Consistent marginals for the spin-1 XYZ chain with single-ion anisotropy and a field along z

Each site n ∈ ℤ has a spin Sₙ of length 1 (ħ = 1), and

H = Σₙ [−SˣₙSˣₙ₊₁ − 0.5 SʸₙSʸₙ₊₁ − 0.4 SᶻₙSᶻₙ₊₁ − 0.25 (Sᶻₙ)² − Sᶻₙ].

Bound the ground-state energy per site, e, by requiring a cluster's density matrix to look translation invariant.

Gaps and percentages come from the printed, rounded numbers, unless stated otherwise.

On S₁S₂S₃, sharing each term equally among its copies gives

K = −(1/2) (Sˣ₁Sˣ₂ + Sˣ₂Sˣ₃) − (1/4) (Sʸ₁Sʸ₂ + Sʸ₂Sʸ₃) − (1/5) (Sᶻ₁Sᶻ₂ + Sᶻ₂Sᶻ₃) − (1/12) [(Sᶻ₁)² + (Sᶻ₂)² + (Sᶻ₃)²] − (1/3) (Sᶻ₁ + Sᶻ₂ + Sᶻ₃),

whose translates add up to H. The sectors of K begin at −1.694824 for even parity of the number of steps down from all spins up and −1.532 for odd. So e ≥ −1.69483 (bounds are verified and rounded outwards). Averaged over translations, the true state has the same reduced density matrix (marginal) on S₁S₂ and S₂S₃, and minimizing ⟨K⟩ under that condition raises the bound to −1.68938. To see what matters, each row below requires one more operator to have the same mean on all its copies in the cluster. Each was picked for its gain and simplicity, from up to 13 tried at that step.

operator | copies' means in the previous optimal density matrix | e ≥ | part of the full gain so far
(Sᶻₙ)² | 0.958, 0.940, 0.958 | −1.69016 | 86%
Sᶻₙ | 0.944, 0.936, 0.944 | −1.68948 | 98%

The multipliers of these conditions add terms that cancel between translates. Rounded, they give the certificate

K′ = −0.5 Sˣ₁Sˣ₂ − 0.5 Sˣ₂Sˣ₃ − 0.25 Sʸ₁Sʸ₂ − 0.25 Sʸ₂Sʸ₃ − 0.2 Sᶻ₁Sᶻ₂ − 0.2 Sᶻ₂Sᶻ₃ + 0.05 (Sᶻ₁)² − 0.35 (Sᶻ₂)² + 0.05 (Sᶻ₃)² − 0.25 Sᶻ₁ − 0.5 Sᶻ₂ − 0.25 Sᶻ₃.

The sectors of K′ begin at −1.68953 for even parity and −1.560 for odd. So e ≥ −1.68953. The last row's −1.68948 uses the multipliers before rounding, and the full −1.68938 uses all the conditions, in separate certificates.

On S₁…S₄, equal shares give −1.68904, and equal marginals on S₁S₂S₃ and S₂S₃S₄ give −1.68222.

operator | copies' means in the previous optimal density matrix | e ≥ | part of the full gain so far | lost if only this row is dropped (from unrounded values)
(Sᶻₙ)² | 0.967, 0.946, 0.946, 0.967 | −1.68427 | 70% | 5%
SᶻₙSᶻₙ₊₁ | 0.927, 0.913, 0.927 | −1.68268 | 93% | 3%
SˣₙSˣₙ₊₁ | 0.174, 0.164, 0.174 | −1.68254 | 95% | under 0.1%
(Sˣₙ)²(Sˣₙ₊₁)² | 0.341, 0.347, 0.341 | −1.68244 | 97% | 3%
(Sᶻₙ)²(Sˣₙ₊₁)² | 0.543, 0.543, 0.546 | −1.68235 | 98% | 1%

Rounded, the multipliers of these conditions give

K″ = −0.36 Sˣ₁Sˣ₂ − 0.33 Sˣ₂Sˣ₃ − 0.31 Sˣ₃Sˣ₄ − 0.17 Sʸ₁Sʸ₂ − 0.16 Sʸ₂Sʸ₃ − 0.17 Sʸ₃Sʸ₄ − 0.08 Sᶻ₁Sᶻ₂ − 0.47 Sᶻ₂Sᶻ₃ + 0.15 Sᶻ₃Sᶻ₄ + 0.08 (Sᶻ₁)² − 0.14 (Sᶻ₂)² − 0.21 (Sᶻ₃)² + 0.02 (Sᶻ₄)² − 0.25 Sᶻ₁ − 0.25 Sᶻ₂ − 0.25 Sᶻ₃ − 0.25 Sᶻ₄ − 0.01 (Sˣ₁)²(Sˣ₂)² + 0.05 (Sˣ₂)²(Sˣ₃)² − 0.04 (Sˣ₃)²(Sˣ₄)² − 0.06 (Sᶻ₁)²(Sˣ₂)² + 0.06 (Sᶻ₃)²(Sˣ₄)².

The sectors of K″ begin at −1.68239 for even parity and −1.675 for odd. So e ≥ −1.68239. The last row's −1.68235 uses the multipliers before rounding, and the full −1.68222 uses all the conditions, in separate certificates.

Matrix-product states of bond dimension χ give e ≤ −1.6758 (χ = 2) and −1.6761 (χ = 4 to 32). The best product state found has −1.6500, so the correlation energy is about 0.0261. The table's three lower bounds impose no condition, equal means for the terms of H, and equal marginals. The gap from the third to −1.6761 is given relative to the correlation energy.

cluster | states | no condition | terms of H | marginals | gap | time
S₁S₂ | 9 | −1.709 | −1.709 | −1.709 | 126% | 0.4 s
S₁S₂S₃ | 27 | −1.69483 | −1.68948 | −1.68938 | 51% | 0.03 s
S₁…S₄ | 81 | −1.68904 | −1.6823 | −1.68222 | 23% | 0.09 s
S₁…S₅ | 243 | −1.6859 | −1.6792 | −1.6792 | 12% | 2 s

Hence −1.6792 ≤ e ≤ −1.6761. The lower bound comes from the marginals on S₁…S₅, by a separate certificate that is not printed. On S₁…S₅, operators outside H add nothing to the digits of −1.6792.

uncertified mean | optimum on 3 spins | on 5 | trial state
SˣₙSˣₙ₊₁ | 0.199 | 0.152 | 0.128
SʸₙSʸₙ₊₁ | −0.113 | −0.087 | −0.084
SᶻₙSᶻₙ₊₁ | 0.913 | 0.931 | 0.948
(Sᶻₙ)² | 0.953 | 0.964 | 0.973
Sᶻₙ | 0.943 | 0.958 | 0.968

The optimum has entropy under 0.01 bits on S₁S₂S₃ but 0.28 on S₁S₂, a drop that no translation-invariant state can have. On S₁…S₅ the drop is 0.23 bits.

With coefficient g on O = Sᶻₙ, equal marginals within S₁…S₄ and freshly optimized trial states with χ ≤ 16 give:

g | e ≥ | e ≤ | product state | gap | ⟨O⟩ at the optimum | in the trial state
−0.25 | −1.16147 | −1.16134 | −1.16131 | too little correlation energy | 0.261 | 0.259
−0.5 | −1.2648 | −1.2604 | −1.2587 | 259% | 0.586 | 0.539
−1 | −1.68222 | −1.6761 | −1.6500 | 23% | 0.952 | 0.968
−1.5 | −2.1690 | −2.1668 | −2.1500 | 13% | 0.985 | 0.989
−2 | −2.6638 | −2.6627 | −2.6500 | 8.7% | 0.993 | 0.994